Li₄Be¹⁵⁺ as a regular pentagon, lowest π state: a lower bound from the local energy, built term by term

An electron moves around these fixed nuclei, with positions (x, y, z) in bohr:
  1: charge 4 at (0.93, 0, 0)
  2: charge 3 at (0.11, 1.13, 0)
  3: charge 3 at (−1.22, 0.7, 0)
  4: charge 3 at (−1.22, −0.7, 0)
  5: charge 3 at (0.11, −1.13, 0)
E is the lowest level that is odd in z. In atomic units, without the constant repulsion between the nuclei, H = −∇²/2 + V, where V is the sum over the nuclei of −(charge)/(distance from the nucleus). The lowest such state is χ = z times a positive function, as it has no nodes beyond those that its symmetry forces. Since ∇²χ = 0, ∇²(χf) = χΔf, where Δf = ∇²f + 2∇χ·∇f/χ.
A variational calculation with many Gaussians gives E ≈ −9.046 (computed). The task is to prove a lower bound without a basis set.

Terms that are alike share a coefficient, and are written as sums:
  Σ is over all the nuclei
  Σ_A is over nucleus 1
  Σ_B is over nuclei 2 and 5
  Σ_C is over nuclei 3 and 4
  Σ_K is over the pairs (1, 2) and (1, 5), 1.4 apart
  Σ_L is over the pairs (2, 3) and (5, 4), 1.4 apart
  Σ_M is over the pair (3, 4), 1.4 apart
Inside a sum, a is the electron's distance from the first nucleus and b from the second. So |∇a| = 1 and Δa = 4/a, and c = ∇a·∇b is the cosine of the angle between the directions to the two nuclei. Also r² = x² + y² + z².

The local energy of φ = χ exp(−S) is
  W = Hφ/φ = V + ΔS/2 − |∇S|²/2.
For any state ψ of this symmetry, integration by parts gives ⟨ψ|H − W|ψ⟩ = ∫|∇ψ − ψ∇φ/φ|²/2 ≥ 0, so E ≥ inf W (Barta's inequality). Here S must be finite inside the region. It may have cusps, but no kink across a surface, which would add a delta function to W. W is concave in the coefficients of S, so optimizing them is a convex problem with one constraint for each configuration, and only a few constraints are active. Adding a multiple of f to S changes W at the rate Δf/2 − ∇S·∇f. It can raise the best bound by at most its coefficient times the sum of these rates, weighted by the active constraints' Lagrange multipliers. Limits are for ε → 0⁺. Where W diverges, the constraint is that its leading coefficient is not negative, and the rates are those of that coefficient. The rates use the printed coefficients. Multipliers and optimized values are only computed. The multipliers add up to 1, apart from those where W diverges, and negligible ones are left out. “Proved” means that W ≥ the bound was verified for all configurations by interval arithmetic on boxes, with 1/r as a coordinate far away, and with each pole bounded through its coefficient. Proved bounds are rounded down, and the gaps and their percentages come from the bounds and E as printed.

Start with S = α Σ_A(a) + β Σ_B(a) + γ Σ_C(a), a product of orbitals on all the nuclei. W's poles at the nuclei must not be negative, so α ≥ 2, β ≥ 3/2 and γ ≥ 3/2. But far away all the ∇a are parallel, so |∇S|² tends to at least 64, and the best bound is only −32. S needs each cusp only near its own nucleus.

Each new term comes from a scan of simple ones, with additive constants sized from the variational calculation. Every candidate in turn is added, with all the coefficients roughly optimized, and one is picked by how close its bound comes to the computed E, with a penalty for a long formula. The other candidates shown are sampled afterwards, favouring those that gain, but leaving out any that beat it or nearly tie. Pairs of the candidates shown are tried too, though some may be skipped. A pair is kept only if it looks clearly better than those tried that include the term picked and have no tiny coefficient. The search also tries dropping a term that it added earlier, or changing any additive constant in it. These tries are reported only when they are adopted.

Round 1. About 310 candidates are tried for a term δf, including these:
  f = Σ_L(ab/(0.3 + a + b)), Δf = Σ_L(4a/(b(0.3 + a + b)) + 4b/(a(0.3 + a + b)) + 2c/(0.3 + a + b) − 2a(3 + c)/(0.3 + a + b)² − 2b(3 + c)/(0.3 + a + b)² + 4ab(1 + c)/(0.3 + a + b)³).
  f = ln(Σ(exp(−a))), for which, with m for the sum, ∇m = Σ((−exp(−a))∇a), Δm = Σ((1 − 4/a) exp(−a)) and Δf = Δm/m − |∇m|²/m².
  f = Σ_C(ln(3 + a²)), Δf = Σ_C(10/(3 + a²) − 4a²/(3 + a²)²).
  f = x²/(1 + r²), Δf = 2/(1 + r²) − 18x²/(1 + r²)² + 8r²x²/(1 + r²)³.
With all the coefficients optimized again:
  f | best δ | bound
  Σ_L(ab/(0.3 + a + b)) | 4.1 | −13.69
  ln(Σ(exp(−a))) | −2.7 | −9.25
  Σ_C(ln(3 + a²)) | no gain (meaning under about 1% of what is left to gain)
  x²/(1 + r²) | no gain
Keep ln(Σ(exp(−a))), so that S = α Σ_A(a) + β Σ_B(a) + γ Σ_C(a) + δ ln(Σ(exp(−a))).
With δ = −2.7, γ = 0.06, β = 0.01 and α = 0.587, E ≥ −9.26 is proved, which leaves a gap of 0.21 to the computed E.
At the optimum, the active constraints are:
  (1) (0.13, 0, 0.76), 1.1 from nucleus 1: multiplier 0.67
  (2) (1.1, 0, 0.6), 0.62 from nucleus 1: multiplier 0.19
  (3) (−0.08, 1.46, 0), 0.38 from nucleus 2: multiplier 0.08
  (4) (−1.7, 0.8, 0), 0.49 from nucleus 3: multiplier 0.06

Round 2. About 280 candidates are tried for a term ηf, including these:
  f = 1/Σ(1/(0.5 + a)), for which, with m for the sum, ∇m = Σ((−1/(0.5 + a)²)∇a), Δm = Σ(2/(0.5 + a)³ − 4/(a(0.5 + a)²)) and Δf = 2|∇m|²/m³ − Δm/m².
  f = Σ_C(a²/(1 + a)), Δf = Σ_C(10/(1 + a) − 8a/(1 + a)² + 2a²/(1 + a)³).
  f = (x³ − 3xy²)/(1 + r²)², Δf = −44x³/(1 + r²)³ + 132xy²/(1 + r²)³ + 24r²x³/(1 + r²)⁴ − 72r²xy²/(1 + r²)⁴.
  f = ln(0.1 Σ_A(exp(−2a)) + Σ_B(exp(−2a)) + Σ_C(exp(−2a))).
  f = Σ_C(a²/(3 + a)), Δf = Σ_C(10/(3 + a) − 8a/(3 + a)² + 2a²/(3 + a)³).
Two more from the sample are left out, because their weighted sums of rates are unreliable.
With all the coefficients optimized again:
  f | rates at (1), (2), (3), (4) | weighted sum | best η | bound
  1/Σ(1/(0.5 + a)) | 0.00076, −0.088, 0.26, −0.041 | 0.0021 | no gain
  Σ_C(a²/(1 + a)) | 0.88, −2.3, −0.71, 0.32 | 0.12 | 0.19 | −9.244
  (x³ − 3xy²)/(1 + r²)² | −0.0023, −1.0, −0.59, 0.32 | −0.22 | −0.15 | −9.234
  ln(0.1 Σ_A(exp(−2a)) + Σ_B(exp(−2a)) + Σ_C(exp(−2a))) | 0.56, 1.7, −3.9, −1.1 | 0.32 | 0.19 | −9.197
  Σ_C(a²/(3 + a)) | 0.71, −1.7, −0.50, 0.17 | 0.12 | 0.13 | −9.244
Keep ln(0.1 Σ_A(exp(−2a)) + Σ_B(exp(−2a)) + Σ_C(exp(−2a))), so that S = α Σ_A(a) + β Σ_B(a) + γ Σ_C(a) + δ ln(Σ(exp(−a))) + η ln(0.1 Σ_A(exp(−2a)) + Σ_B(exp(−2a)) + Σ_C(exp(−2a))).
With η = 0.2, δ = −3.3, γ = 0.04, β = 0.03 and α = 0.39, E ≥ −9.204 is proved, which leaves a gap of 0.16.
At the optimum, the active constraints are:
  (1) (0.25, 0.37, 0.76), 1.1 from nuclei 1 and 2: multiplier 0.83
  (2) (−1.6, 0.9, 0), 0.43 from nucleus 3: multiplier 0.1
  (3) (1.4, 0, 0), 0.47 from nucleus 1: multiplier 0.05
  (4) (0, 1.5, 0), 0.39 from nucleus 2: multiplier 0.02

Round 3. About 270 candidates are tried for a term ζf, including these:
  f = ln(Σ(1/(0.5 + a))), for which, with m for the sum, ∇m = Σ((−1/(0.5 + a)²)∇a), Δm = Σ(2/(0.5 + a)³ − 4/(a(0.5 + a)²)) and Δf = Δm/m − |∇m|²/m².
  f = ln(Σ(1/(5 + a)²)), for which, with m for the sum, ∇m = Σ((−2/(5 + a)³)∇a), Δm = Σ(6/(5 + a)⁴ − 8/(a(5 + a)³)) and Δf = Δm/m − |∇m|²/m².
  f = ln(Σ_A(exp(−2.5a)) + 0.5 Σ_B(exp(−2.5a)) + Σ_C(exp(−2.5a))).
  f = ln(Σ(1/(2 + a))), for which, with m for the sum, ∇m = Σ((−1/(2 + a)²)∇a), Δm = Σ(2/(2 + a)³ − 4/(a(2 + a)²)) and Δf = Δm/m − |∇m|²/m².
The rates are left out, because not all their weighted sums are reliable.
With all the coefficients optimized again:
  f | best ζ | bound
  ln(Σ(1/(0.5 + a))) | 0.16 | −9.186
  ln(Σ(1/(5 + a)²)) | 2.7 | −9.168
  ln(Σ_A(exp(−2.5a)) + 0.5 Σ_B(exp(−2.5a)) + Σ_C(exp(−2.5a))) | 0.014 | −9.195
  ln(Σ(1/(2 + a))) | 2.8 | −9.144
Keep ln(Σ(1/(2 + a))), so that S = α Σ_A(a) + β Σ_B(a) + γ Σ_C(a) + δ ln(Σ(exp(−a))) + η ln(0.1 Σ_A(exp(−2a)) + Σ_B(exp(−2a)) + Σ_C(exp(−2a))) + ζ ln(Σ(1/(2 + a))).
With ζ = 2.8, η = 0.2, δ = −3.77, γ = 0.11, β = 0.115 and α = 0.447, E ≥ −9.148 is proved, which leaves a gap of 0.10.
At the optimum, the active constraints are:
  (1) (0.27, 0.35, 0.78), 1.1 from nuclei 1 and 2: multiplier 0.86
  (2) (−1.54, 0.82, 0), 0.34 from nucleus 3: multiplier 0.08
  (3) (1.4, 0, 0), 0.47 from nucleus 1: multiplier 0.04
  (4) (1/ε, 0, 0.1/ε), far away: multiplier 0.01
  (5) (0, 1.3, 0), 0.20 from nucleus 2: multiplier 0.01

Round 4. About 260 candidates are tried for a term κf, including these:
  f = (x³ − 3xy²)/(1 + r²)³, Δf = −66x³/(1 + r²)⁴ + 198xy²/(1 + r²)⁴ + 48r²x³/(1 + r²)⁵ − 144r²xy²/(1 + r²)⁵.
  f = ln(30 Σ_A(exp(−1.5a)) + Σ_B(exp(−1.5a)) + Σ_C(exp(−1.5a))).
  f = x²/(1 + r²).
  f = x²/(0.3 + r²), Δf = 2/(0.3 + r²) − 18x²/(0.3 + r²)² + 8r²x²/(0.3 + r²)³.
  f = Σ_L((a − b)³), Δf = Σ_L(−12a²/b + 48a + 12b²/a − 48b − 12ac + 12bc).
With all the coefficients optimized again:
  f | rates at (1), (2), (3), (4), (5) | weighted sum | best κ | bound
  (x³ − 3xy²)/(1 + r²)³ | 0.13, 0.021, −0.38, 0, −0.17 | 0.097 | 0.059 | −9.140
  ln(30 Σ_A(exp(−1.5a)) + Σ_B(exp(−1.5a)) + Σ_C(exp(−1.5a))) | −0.26, −0.011, −1.5, 6.4, −0.72 | −0.23 | −0.19 | −9.122
  x²/(1 + r²) | 0.45, −1.2, −2.1, 0, 0.37 | 0.21 | 0.066 | −9.134
  x²/(0.3 + r²) | 0.72, −1.1, −2.2, 0, 0.50 | 0.45 | 0.019 | −9.137
  Σ_L((a − b)³) | −1.6, −24, 5.4, 0, 18 | −2.9 | −0.012 | −9.120
Keep Σ_L((a − b)³), so that S = α Σ_A(a) + β Σ_B(a) + γ Σ_C(a) + δ ln(Σ(exp(−a))) + η ln(0.1 Σ_A(exp(−2a)) + Σ_B(exp(−2a)) + Σ_C(exp(−2a))) + ζ ln(Σ(1/(2 + a))) + κ Σ_L((a − b)³).
With κ = −0.012, ζ = 2.8, η = 0.26, δ = −3.963, γ = 0.058, β = 0.1705 and α = 0.37, E ≥ −9.123 is proved, which leaves a gap of 0.077.
At the optimum, the active constraints are:
  (1) (0.3, 0.5, 0.8), 1.0 from nucleus 2: multiplier 0.585
  (2) (−0.48, 0, 0.63), 1.2 from nuclei 3 and 4: multiplier 0.27
  (3) (1.4, 0, 0), 0.47 from nucleus 1: multiplier 0.09
  (4) (−1.5, 1, 0), 0.41 from nucleus 3: multiplier 0.04
  (5) (1/ε, 0, 0.1/ε), far away: multiplier 0.01
  (6) (0.13, 1.21, 0), 0.082 from nucleus 2: multiplier 0.005

Round 5. About 260 candidates are tried for a term νf, including these:
  f = Σ_K(ln(3 + ab)), Δf = Σ_K(4a/(b(3 + ab)) + 4b/(a(3 + ab)) + 2c/(3 + ab) − a²/(3 + ab)² − b²/(3 + ab)² − 2abc/(3 + ab)²).
  f = Σ_A(√(3 + a²)), Δf = Σ_A(5/√(3 + a²) − a²/((3 + a²)√(3 + a²))).
  f = Σ_K(ln(a + b)), Δf = Σ_K(4/(a(a + b)) + 4/(b(a + b)) − 2(1 + c)/(a + b)²).
  f = Σ_K(ln(0.3 + ab)), Δf = Σ_K(4a/(b(0.3 + ab)) + 4b/(a(0.3 + ab)) + 2c/(0.3 + ab) − a²/(0.3 + ab)² − b²/(0.3 + ab)² − 2abc/(0.3 + ab)²).
  f = Σ_K(ln(1 + (a − b)²)), Δf = Σ_K(8(a − b)/(a(1 + (a − b)²)) − 8(a − b)/(b(1 + (a − b)²)) + 4(1 − c)/(1 + (a − b)²) + 8(a − b)²(c − 1)/(1 + (a − b)²)²).
  f = Σ_B(ln(0.3 + a²)), Δf = Σ_B(10/(0.3 + a²) − 4a²/(0.3 + a²)²).
With all the coefficients optimized again:
  f | rates at (1), (2), (3), (4), (5), (6) | weighted sum | best ν | bound
  Σ_K(ln(3 + ab)) | 0.067, 0.33, 0.73, −2.1, 0, 9.3 | 0.16 | 0.15 | −9.107
  Σ_A(√(3 + a²)) | 0.21, 0.23, 0.54, −1.8, −4.3, −0.29 | 0.12 | 0.13 | −9.114
  Σ_K(ln(a + b)) | −0.23, 0.075, −0.91, −1.8, 0, 12 | −0.21 | −0.079 | −9.108
  Σ_K(ln(0.3 + ab)) | −0.51, 0.12, −0.010, −3.3, 0, 68 | −0.059 | no gain
  Σ_K(ln(1 + (a − b)²)) | 1.2, 1.5, −4.6, −0.96, 0, −22 | 0.54 | 0.014 | −9.115
  Σ_B(ln(0.3 + a²)) | −0.11, 0.53, −3.1, −3.1, 0, 13 | −0.26 | −0.061 | −9.115
Keep Σ_K(ln(3 + ab)), so that S = α Σ_A(a) + β Σ_B(a) + γ Σ_C(a) + δ ln(Σ(exp(−a))) + η ln(0.1 Σ_A(exp(−2a)) + Σ_B(exp(−2a)) + Σ_C(exp(−2a))) + ζ ln(Σ(1/(2 + a))) + κ Σ_L((a − b)³) + ν Σ_K(ln(3 + ab)).
With ν = 0.15, κ = −0.013, ζ = 3.3, η = 0.25, δ = −3.99, γ = 0.076, β = 0.16 and α = 0.29, E ≥ −9.11 is proved, which leaves a gap of 0.064.

Round 6. About 260 candidates are tried for a term τf, including these:
  f = ln(Σ_A(exp(−a)) + Σ_B(exp(−a)) + 0.03 Σ_C(exp(−a))).
  f = Σ_L(a/(a + b)), Δf = Σ_L(4/(a(a + b)) − 2(3 + c)/(a + b)² − 4a/(b(a + b)²) + 4a(1 + c)/(a + b)³).
  f = Σ_M(ln(1 + (a − b)²)), Δf = Σ_M(8(a − b)/(a(1 + (a − b)²)) − 8(a − b)/(b(1 + (a − b)²)) + 4(1 − c)/(1 + (a − b)²) + 8(a − b)²(c − 1)/(1 + (a − b)²)²).
  f = ln(Σ_A(exp(−a)) + 30 Σ_B(exp(−a)) + Σ_C(exp(−a))).
  f = ln(Σ(a)), for which, with m for the sum, ∇m = Σ((1)∇a), Δm = Σ(4/a) and Δf = Δm/m − |∇m|²/m².
With all the coefficients optimized again:
  f | best τ | bound
  ln(Σ_A(exp(−a)) + Σ_B(exp(−a)) + 0.03 Σ_C(exp(−a))) | 0.35 | −9.084
  Σ_L(a/(a + b)) | −0.060 | −9.104
  Σ_M(ln(1 + (a − b)²)) | 0.022 | −9.102
  ln(Σ_A(exp(−a)) + 30 Σ_B(exp(−a)) + Σ_C(exp(−a))) | 0.31 | −9.079
  ln(Σ(a)) | 0.076 | −9.105
Keep ln(Σ_A(exp(−a)) + 30 Σ_B(exp(−a)) + Σ_C(exp(−a))), so that S = α Σ_A(a) + β Σ_B(a) + γ Σ_C(a) + δ ln(Σ(exp(−a))) + η ln(0.1 Σ_A(exp(−2a)) + Σ_B(exp(−2a)) + Σ_C(exp(−2a))) + ζ ln(Σ(1/(2 + a))) + κ Σ_L((a − b)³) + ν Σ_K(ln(3 + ab)) + τ ln(Σ_A(exp(−a)) + 30 Σ_B(exp(−a)) + Σ_C(exp(−a))).
With τ = 0.31, ν = 0.2, κ = −0.01, ζ = 3.5, η = 0.16, δ = −3.893, γ = 0.0535, β = 0.322 and α = 0.2405, E ≥ −9.081 is proved, which leaves a gap of 0.035.

In all, S = 0.2405 Σ_A(a) + 0.322 Σ_B(a) + 0.0535 Σ_C(a) − 3.893 ln(Σ(exp(−a))) + 0.16 ln(0.1 Σ_A(exp(−2a)) + Σ_B(exp(−2a)) + Σ_C(exp(−2a))) + 3.5 ln(Σ(1/(2 + a))) − 0.01 Σ_L((a − b)³) + 0.2 Σ_K(ln(3 + ab)) + 0.31 ln(Σ_A(exp(−a)) + 30 Σ_B(exp(−a)) + Σ_C(exp(−a)))
gives E ≥ −9.081. The gap is 0.39% of the binding energy, −E.